Spectral gap of wires joined as an octahedron

The wires are AB, AC, AD, AE, BC, BD, BF, CE, CF, DE, DF, EF of length 1. The Hamiltonian is −d²/dx², with ψ continuous and outgoing slopes that add up to zero at each vertex, so λ₁ = 0. Bound the gap λ₂. Which wire's length matters most?

Bounds are rounded outwards (lower ones down, upper ones up). Percentages and ratios come from the printed bounds.

The closed walk AEFDECFBDACBA uses every wire once, so the graph can be cut open into a ring of length 12: λ₂ ≥ π²/36 ≥ 0.274.

From above, take ψ linear on each wire, with A = 0, B = −1, C = −1, D = 1, E = 1, F = 0.

wire | ℓ | ∫ψ′² | ∫ψ | ∫ψ²
AB | 1 | 1 | −1/2 | 1/3
AC | 1 | 1 | −1/2 | 1/3
AD | 1 | 1 | 1/2 | 1/3
AE | 1 | 1 | 1/2 | 1/3
BC | 1 | 0 | −1 | 1
BD | 1 | 4 | 0 | 1/3
BF | 1 | 1 | −1/2 | 1/3
CE | 1 | 4 | 0 | 1/3
CF | 1 | 1 | −1/2 | 1/3
DE | 1 | 0 | 1 | 1
DF | 1 | 1 | 1/2 | 1/3
EF | 1 | 1 | 1/2 | 1/3
all | 12 | 16 | 0 | 16/3

Its mean is zero, so λ₂ ≤ 16/(16/3) = 3.

On all such functions, ∫ψ′² − 2.7∫ψ² has the diagonal (0.4, 0.4, 0.4, 0.4, 0.4, 0.4) and the off-diagonals −1.45 for ℓ = 1. Of its pivots 0.400, −4.86, 4.40, 0.764, 0.760, 0.757, one is negative, so these functions' gap exceeds 2.7. The rest of a general ψ vanishes at the vertices, adds its energy without a cross term, and costs at least π². By Cauchy–Schwarz, 1/λ₂ ≤ 1/2.7 + 1/π², so λ₂ ≥ 2.120. Dividing the wires into equal elements, the same two arguments give:

length | nodes | lower | upper | width/upper | time
1 | 6 | 2.30 | 3.01 | 24% | 1 ms
1/2 | 18 | 2.43 | 2.60 | 6.5% | 1 ms
1/4 | 42 | 2.460 | 2.500 | 1.6% | 2 ms
1/8 | 90 | 2.4656 | 2.4754 | 0.40% | 7 ms

On a wire of length ℓ, a solution of energy k² is fixed by its end values, which allows an exact count. The number of levels below k² is Σ⌊kℓ/π⌋ plus the number of negative Gaussian pivots of the vertex matrix with diagonal Σ cot kℓ and off-diagonals −1/sin kℓ.

Here every kℓ is below π, so only the pivots count.

k | pivots, A to F | count
1.5707 | 0.00039, −2595, 2.00, 0.00077, 0.00077, 0.00077 | 1
1.5708 | −1.5×10⁻⁵, 68060, 2.00, −2.9×10⁻⁵, −2.9×10⁻⁵, −2.9×10⁻⁵ | 4

The count alone gives 2.46709 ≤ λ₂ ≤ 2.46742, and its lower bound is 9.0 times the first one.

Shortening a wire cannot lower λ₂. Here each in turn loses a length of 1/2.

For each of BD, CE, AB, AC, AD, AE, BF, CF, DF, EF, BC and DE, the new gap lies between 2.4674 and 2.4675, so no change is resolved.